Weighted cluster bounds for the t–J–V model on a chain with four-rings and three sites per cell at n = 1/2

Spin-½ electrons move on an infinite one-dimensional lattice with sites A, B and C in each cell, and the operators c are projected so that no site is doubly occupied. Each cell's bonds, with the far end's cell offset in brackets, are of three types:
  α: A–B
  β: A–C, B–C(1)
  γ: A–A(1), B–B(1)
Coordination numbers are 4 for A and B, and 2 for C.

  H = Σ_bonds [−t T_ij + V n_i n_j + J(S_i·S_j − (1/4) n_i n_j)],

with T_ij = Σ_σ (c†_iσ c_jσ + h.c.), n_i = n_i↑ + n_i↓ and S_i the spin at i. Here t = 1, V = 0.5 and J = 0.4. There are n = 1/2 electrons per site, or 3/2 per cell, and e is the ground-state energy per site. How well do clusters of 2 to 10 sites bound e from below?

Bounds are rounded outwards (lower ones down, upper ones up). Unless stated otherwise, gaps and percentages come from the printed numbers.

Single bonds. First write H as a sum of two-site operators h.
  α, 1 per cell (1 = A, 2 = B): h = −T_12 + 0.4 S_1·S_2 + 0.4 n_1 n_2. With N = 0 to 2 electrons the lowest levels are 0, −1 and 0.1.
  β, 2 per cell (1 = A, 2 = C): the same h as α.
  γ, 2 per cell (1 = A, 2 = A): the same h as α.
The minima add, so e ≥ [−1 + 2 × (−1) + 2 × (−1)]/3 ≥ −1.6667.

Upper bounds come from trial states. Uncorrelated sites, filled at random, have energy 1/6. A Fermi sea with one fixed spin direction on each site in a doubled cell (a net spin of 0.25 per site, densities that differ by up to 0.12 on equivalent sites) gives e ≤ −0.5707. Matrix-product states of bond dimension 16, 40 and 100 give e ≤ −0.7227, −0.7299 and −0.7317. A gap is the distance from a lower bound to −0.7317, relative to the energy 1/6 + 0.7317 ≈ 0.8984 gained over the uncorrelated sites.

Anderson's clusters. Averaging a ground state over the lattice's symmetries keeps its energy and gives equivalent terms equal means. The equivalent sites are A ~ B. So if a cluster operator h has the same total coefficient, for each type of term, as one cell of H − μ Σ n_i, then 3e − 1.5μ = ⟨h⟩, which is at least the lowest level λ of h over all sectors of particle number and Sᶻ. Each bound has its own best μ, and a cluster's means refer to a mixture of the lowest states of h with the right density. Several clusters (I, II, …) may share h, and then their λ add. In equal sharing, each of them counts once for every symmetric copy that it has per cell. The table gives the lower bound on e when each total is shared equally, and when the shares are optimized. Sites are named by position, so B1 is site B of cell 1.
row | sites | shape | bonds | largest sector | equal weights | optimized | gap | seconds
(a) | A0 B0 C0; A0 B0 A1 | path; path | 1α 1β; 1α 1γ | 6 | −1.3652 | −1.3647 | 70% | <0.1
(b) | A0 B0 C0; A0 A1 C1 | path; path | 1α 1β; 1β 1γ | 6 | −1.2004 | −1.1829 | 50% | <0.1
(c) | A0 B0 A1 C1 | 4-ring | 1α 2β 1γ | 12 | −1.1829 | −1.1579 | 47% | <0.1
(d) | A0 B0 A1 B1 C1 | three 4-rings | 2α 2β 2γ | 30 | −0.9600 | −0.9574 | 25% | <0.1
(e) | A0 A1 B1 C1 A2 | star | 1α 1β 2γ | 30 | −0.9571 | −0.9565 | 25% | <0.1
(f) | B0 A1 B1 C1 A2 C2 | two 4-rings | 1α 4β 2γ | 90 | −0.9505 | −0.9073 | 20% | <0.1
(g) | A0 B0 A1 B1 C1 A2 | three 4-rings, one dangling site | 2α 2β 3γ | 90 | −0.9132 | −0.8461 | 13% | 0.2
(h) | A0 B0 A1 B1 C1 A2 C2 | four 4-rings | 2α 4β 3γ | 210 | −0.8526 | −0.8113 | 8.9% | 0.4
(i) | B0 A1 B1 A2 B2 C2 A3 | three 4-rings, two dangling sites | 2α 2β 4γ | 210 | −0.8676 | −0.8348 | 11% | 0.2
(j) | A0 B0 A1 B1 C1 A2 B2 C2 | six 4-rings | 3α 4β 4γ | 560 | −0.8832 | −0.7969 | 7.3% | 0.5
(k) | B0 A1 B1 C1 A2 B2 C2 A3 C3 | five 4-rings | 2α 6β 4γ | 1680 | −0.8328 | −0.7854 | 6.0% | 0.9
(l) | A0 B0 A1 B1 C1 A2 B2 C2 A3 | six 4-rings, one dangling site | 3α 4β 5γ | 1680 | −0.8628 | −0.7928 | 6.8% | 3
(m) | A0 B0 A1 B1 C1 A2 B2 C2 A3 C3 | seven 4-rings | 3α 6β 5γ | 4200 | −0.8341 | −0.7739 | 4.7% | 18
(n) | B0 A1 B1 A2 B2 C2 A3 B3 C3 A4 | six 4-rings, two dangling sites | 3α 4β 6γ | 4200 | −0.8426 | −0.7872 | 6.2% | 7
With equal weights (j), (l), (m) and (n) each lose to some smaller cluster. Optimized, (h) with 7 sites beats every equal-weight row. At equal size, optimized (e) beats (d) despite having fewer bonds.

Number the sites as listed, from 1. Row (a) has bonds α 12, β 13 in I and α 12, γ 13 in II. Its optimized weights, at μ = 0.14, round to
  h on I = −0.5 T_12 − 2 T_13 + 0.2 S_1·S_2 + 0.8 S_1·S_3 + 0.2 n_1 n_2 + 0.8 n_1 n_3 − 0.15 n_1 − 0.02 n_2 − 0.14 n_3.
  h on II = −0.5 T_12 − 2 T_13 + 0.2 S_1·S_2 + 0.8 S_1·S_3 + 0.2 n_1 n_2 + 0.8 n_1 n_3 − 0.05 n_1 − 0.03 n_2 − 0.03 n_3.
With 0, 1, 2, … electrons the lowest levels are about 0.00, −2.203, −2.201, 0.08 on I; 0.00, −2.102, −2.103, 0.28 on II. The proved minima give e ≥ [−2.2033 − 2.1026 + 0.14 × 1.5]/3 = −1.3653. A separate certificate, not shown, has less rounded coefficients, and its own minima over all particle numbers give −1.3647.

Row (e) has bonds α 23, β 24, γ 12 25. Its optimized weights, at μ = 0.84, round to
  h = −T_23 − 2 T_24 − 2(T_12 + T_25)/2 + 0.4 S_2·S_3 + 0.8 S_2·S_4 + 0.8(S_1·S_2 + S_2·S_5)/2 + 0.4 n_2 n_3 + 0.8 n_2 n_4 + 0.8(n_1 n_2 + n_2 n_5)/2 − 0.75(n_1 + n_5)/2 − 0.56 n_2 − 0.37 n_3 − 0.84 n_4.
The levels are about 0.00, −3.26, −4.130, −4.130, −4.119, −1.31. The proved minimum gives e ≥ [−4.1303 + 0.84 × 1.5]/3 ≥ −0.9568. A separate certificate with less rounded coefficients gives −0.9565.

Row (f) has bonds α 23, β 14 24 36 56, γ 13 25. Its optimized weights, at μ = 0.39, round to
  h = −T_23 − 0.7(T_14 + T_56)/2 − 1.3(T_24 + T_36)/2 − 2(T_13 + T_25)/2 + 0.4 S_2·S_3 − 0.18(S_1·S_4 + S_5·S_6)/2 + 0.98(S_2·S_4 + S_3·S_6)/2 + 0.8(S_1·S_3 + S_2·S_5)/2 + 0.4 n_2 n_3 − 0.61(n_1 n_4 + n_5 n_6)/2 + 1.41(n_2 n_4 + n_3 n_6)/2 + 0.8(n_1 n_3 + n_2 n_5)/2 − 0.09(n_1 + n_5)/2 − 0.69(n_2 + n_3)/2 − 0.39(n_4 + n_6)/2.
The levels are about 0.00, −2.16, −3.288, −3.307, −3.279, −2.28, −0.09. The proved minimum gives e ≥ [−3.3069 + 0.39 × 1.5]/3 = −0.9073.

Row (k) has bonds α 23 56, β 14 24 37 57 69 89, γ 13 25 36 58. In its certificate, at μ = 0.66, h is the sum over rows of the coefficient times the average of the operators.
operators | equal share | mean at equal shares (uncertified) | optimized coefficient, rounded
T_ij on β bonds, total −2:
  T_14, T_89 | 1/3 | 0.68 | −0.21
  T_24, T_69 | 1/3 | 0.61 | −0.61
  T_37, T_57 | 1/3 | 0.41 | −1.18
T_ij on γ bonds, total −2:
  T_13, T_58 | 1/2 | 0.60 | −0.76
  T_25, T_36 | 1/2 | 0.37 | −1.24
S_i·S_j on β bonds, total 0.8:
  S_1·S_4, S_8·S_9 | 1/3 | −0.13 | −0.1
  S_2·S_4, S_6·S_9 | 1/3 | −0.06 | 0.8
  S_3·S_7, S_5·S_7 | 1/3 | −0.04 | 0.1
n_i n_j on β bonds, total 0.8:
  n_1 n_4, n_8 n_9 | 1/3 | 0.17 | 0.15
  n_2 n_4, n_6 n_9 | 1/3 | 0.15 | 0.05
  n_3 n_7, n_5 n_7 | 1/3 | 0.20 | 0.6
S_i·S_j on γ bonds, total 0.8:
  S_1·S_3, S_5·S_8 | 1/2 | −0.05 | 0.4
  S_2·S_5, S_3·S_6 | 1/2 | −0.02 | 0.4
n_i n_j on γ bonds, total 0.8:
  n_1 n_3, n_5 n_8 | 1/2 | 0.15 | 0.47
  n_2 n_5, n_3 n_6 | 1/2 | 0.16 | 0.33
n_i on A and B, total −1.32:
  n_1, n_8 | 1/3 | 0.53 | −0.28
  n_2, n_6 | 1/3 | 0.46 | −0.22
  n_3, n_5 | 1/3 | 0.45 | −0.82
n_i on C, total −0.66:
  n_4, n_9 | 2/3 | 0.54 | −0.05
  n_7 | 1/3 | 0.54 | −0.61
The terms that leave no choice add −(T_23 + T_56)/2 + 0.4(S_2·S_3 + S_5·S_6)/2 + 0.4(n_2 n_3 + n_5 n_6)/2.
The levels are about 0.00, −1.83, −2.96, −3.20, −3.346, −3.347, −3.27, −3.11, −2.36, −0.93. The proved minimum gives e ≥ [−3.3470 + 0.66 × 1.5]/3 ≥ −0.7857. A separate certificate with less rounded coefficients gives −0.7854. Equal weights let ⟨T_14⟩ exceed ⟨T_37⟩ by 0.27, and the optimum brings both to about 0.57.

Reweighting (k) gains 0.0474, or 47% of its gap at equal weights. By the unrounded bounds of separate runs, reweighting only T_ij gives 52% of that gain, only S_i·S_j gives 22%, only n_i gives 6% and only n_i n_j gives 3%. Reweighting all but T_ij gives 75%, all but S_i·S_j gives 78%, all but n_i gives 93% and all but n_i n_j gives 99%.

The gap 0.0537 of (k) splits among the terms of H by the difference of their uncertified means:
term | coefficient per site | mean in the bound | in the best trial state | part of the gap
T_ij on α bonds | −1/3 | 0.5064 | 0.5183 | −0.004
T_ij on β bonds | −2/3 | 0.5718 | 0.5913 | −0.013
T_ij on γ bonds | −2/3 | 0.4692 | 0.3668 | 0.068
S_i·S_j on α bonds | 2/15 | −0.0727 | −0.0719 | 0.0001
n_i n_j on α bonds | 2/15 | 0.1559 | 0.1492 | −0.001
S_i·S_j on β bonds | 4/15 | −0.0619 | −0.0703 | −0.002
n_i n_j on β bonds | 4/15 | 0.1821 | 0.1765 | −0.001
S_i·S_j on γ bonds | 4/15 | −0.0262 | −0.0135 | 0.003
n_i n_j on γ bonds | 4/15 | 0.1548 | 0.1680 | 0.004

Result: −0.7739 ≤ e ≤ −0.7317, a gap of 4.7%. The lower bound comes from row (m), by a separate certificate that is not shown. The best mean-field energy found, −0.5707, is too high by 0.1610 to 0.2032.